Casimir bounds for spins 1 on a polyhedron of 16 triangles and 2 quadrilaterals

All 12 sites have spin s = 1. H = Σ J Sᵢ·Sⱼ over 28 bonds:
J = 1 on the path 1–2–…–12, 1–3, 1–4, 2–5, 2–6, 3–6, 3–8, 3–9, 4–9, 5–9, 5–12, 6–8, 6–12, 7–11, 7–12, 8–10, 9–12, 10–12
Bound E₀, the lowest of its 531,441 energies, by splitting H into solvable pieces.

Bounds are rounded outwards (lower ones down, upper ones up). Gaps, the slack and its shares come from the printed numbers.

If H is a sum of pieces, E₀ is at least the sum of their lowest eigenvalues. S(A) sums the spins on the sites A, so S(A)² = Σ s(s+1) + 2Σ Sᵢ·Sⱼ. Two such spins of sizes a and b, coupled to c (written a ⊗ b → c), have S(A)·S(B) = [c(c+1) − a(a+1) − b(b+1)]/2. Images are under the 4 symmetries generated by (2 4)(6 9)(7 10) and (1 11)(2 7)(3 12)(4 10)(5 8).

Minimizing each bond, E₀ ≥ −28×1×(1 + 1) = −56. That would need S₃·S(1,2,4,6,8,9) = −6×2 = −12, below its minimum −7.

A star is a site with some of its neighbours. A linear program shares the couplings among stars:
  0.5 S₃·S(1,2,4,6,8,9) ≥ −0.5×1×(6 + 1) = −3.5; likewise S₁₂·S(5,6,7,9,10,11)
  0.5 S₆·S(2,3,5,7,8,12) ≥ −0.5×1×(6 + 1) = −3.5; likewise S₉·S(3,4,5,8,10,12)
  0.5 S₅·S(2,4,6,9,12) ≥ −0.5×1×(5 + 1) = −3; likewise S₈·S(3,6,7,9,10)
  0.5 S₂·S(1,3,5,6) ≥ −0.5×1×(4 + 1) = −2.5; likewise S₄·S(1,3,5,9), S₇·S(6,8,11,12) and S₁₀·S(8,9,11,12)
  0.5 S₁·S(2,3,4) ≥ −0.5×1×(3 + 1) = −2; likewise S₁₁·S(7,10,12)
Pairs in several pieces get their full J: 2×0.5 = 1 on 1–2, 1–3, 2–3, 2–5, 2–6, 3–6, 3–8, 5–6 (and pairs equivalent by symmetry). So E₀ ≥ −2×3.5 − 2×3.5 − 2×3 − 4×2.5 − 2×2 = −34. No weights do better: ⟨Sᵢ·Sⱼ⟩ = −1 on 1–2, 2–3, 3–6, 3–8, 5–6; −2 on 1–3; −1.5 on 2–5, 2–6 (and images) obeys all such inequalities at this energy. But it makes S(1,2,3)² = 6 + 2×(−2×1 − 2) = −2, below its minimum 0.

Adding triangles:
  0.25 S(1,2,3)² ≥ 0; likewise S(1,3,4)², S(7,11,12)² and S(10,11,12)²
  0.5 S₂·S(1,5) ≥ −0.5×1×(2 + 1) = −1.5; likewise S₄·S(1,5), S₇·S(8,11) and S₁₀·S(8,11)
  0.25 S(2,3,6)² ≥ 0; likewise S(3,4,9)², S(6,7,12)² and S(9,10,12)²
  0.25 S(2,5,6)² ≥ 0; likewise S(4,5,9)², S(6,7,8)² and S(8,9,10)²
  0.25 S(3,6,8)² ≥ 0; likewise S(3,8,9)², S(5,6,12)² and S(5,9,12)²
Pairs in several pieces get their full J: 2×0.5 = 1 on 1–2, 1–3, 2–3, 2–5, 2–6, 3–6, 3–8, 5–6 (and pairs equivalent by symmetry). Subtract the squares' s(s+1) terms, 12×2 = 24. So E₀ ≥ −4×1.5 − 24 = −30. Bicliques such as S(3,5)·S(2,4,6,9) gain nothing.

Any state's mean energy bounds E₀ from above. A collinear state with 2, 4, 6, 7, 9, 10 down frustrates 1–3, 2–6, 3–8, 4–9, 5–12, 6–7, 9–10, 11–12 and gives −20×1 + 8×1 = −12. In a coupled state Sᵢ acts as gᵢS(A) (projection theorem), with g = 1 at first. Joining A to B adds the energy K times the product S(A)·S(B), where K = Σ J gᵢgⱼ over the bonds between them:
  Align S(2,4) to 2: g = 1/2.
  Align S(3,5) to 2: g = 1/2.
  Align S(6,9) to 2: g = 1/2.
  Align S(7,10) to 2: g = 1/2.
  Align S(8,12) to 2: g = 1/2.
  S(7,10) with S₁₁, 2 ⊗ 1 → 1: product (2 − 6 − 2)/2 = −3, K = 2×1×(1/2) = 1, energy −3; g scales by (6 − 3)/2 = 3/2 and −1/2.
  S(7,10,11) with S(8,12), 1 ⊗ 2 → 1: product (2 − 2 − 6)/2 = −3, K = 4×1×(1/2)×(3/4) + 1×(−1/2)×(1/2) = 1.25, energy −3.75; g scales by (2 − 3)/2 = −1/2 and 3/2.
  S(6,9) with S(7,8,10,11,12), 2 ⊗ 1 → 1: product (2 − 6 − 2)/2 = −3, K = 2×1×(−3/8)×(1/2) + 4×1×(1/2)×(3/4) = 1.125, energy −3.375; g scales by (6 − 3)/2 = 3/2 and −1/2.
  S₁ with S(2,4), 1 ⊗ 2 → 1: product (2 − 2 − 6)/2 = −3, K = 2×1×(1/2) = 1, energy −3; g scales by (2 − 3)/2 = −1/2 and 3/2.
  S(1,2,4) with S(6…12), 1 ⊗ 1 → 2: product (6 − 2 − 2)/2 = 1, K = 2×1×(3/4)×(3/4) = 1.125, energy 1.125; g scales by 1/2 and 1/2.
  S(1,2,4,6…12) with S(3,5), 2 ⊗ 2 → 0: product (0 − 6 − 6)/2 = −6, K = 1×(−1/4)×(1/2) + 8×1×(3/8)×(1/2) + 2×1×(−3/16)×(1/2) = 1.1875, energy −7.125.
So E₀ ≤ −2×3 − 3.75 − 3.375 + 1.125 − 7.125 = −19.125, with S = 0.

method | certified E₀ | relative gap to −20.201
28 bonds | ≥ −56.000 | 177%
+ 332 stars | ≥ −34.000 | 68%
+ 16 triangles | ≥ −30.000 | 49%
+ 49 bicliques | ≥ −30.000 | 49%
+ mixtures of S(A)², S(B)², S(A)·S(B) on pairs, ≤ 6 connected sites, stars or bicliques (0.3 s) | ≥ −22.271 | 10%
SDP, ⟨O†O⟩ ≥ 0 for O linear in the spins (24 moments, <0.1 s) | ≥ −29.727 | 47%
SDP, O quadratic (651 moments, 0.8 s) | ≥ −20.760 | 2.8%
collinear | ≤ −12.000 | 41%
coupled | ≤ −19.125 | 5.3%
matrix-product state (80 multiplets kept, S = 0, 0.8 s) | ≤ −20.201 | 0

Uncertified ⟨Sᵢ·Sⱼ⟩, averaged over images, in the matrix-product state (coupled state in brackets): −1.387 (−1.500) on 1–2, 0.055 (0.750) on 1–3, −0.560 (−1.125) on 2–3, −1.117 (−1.125) on 2–5, −0.337 (0.563) on 2–6, −0.992 (−1.125) on 3–6, −0.468 (0.563) on 3–8, −0.451 (−1.125) on 5–6. The last split's slack, −20.201 + 30 = 9.799, divides among its pieces by how far their means in that state (from unrounded correlations) exceed their minima:
piece | mean | minimum | share with images
0.25 S(2,3,6)² | 0.56 | 0 | 23%
0.25 S(1,2,3)² | 0.55 | 0 | 22%
0.25 S(2,5,6)² | 0.55 | 0 | 22%
0.25 S(3,6,8)² | 0.54 | 0 | 22%
0.5 S₂·S(1,5) | −1.25 | −1.5 | 10%
Rounding makes the shares total 99%.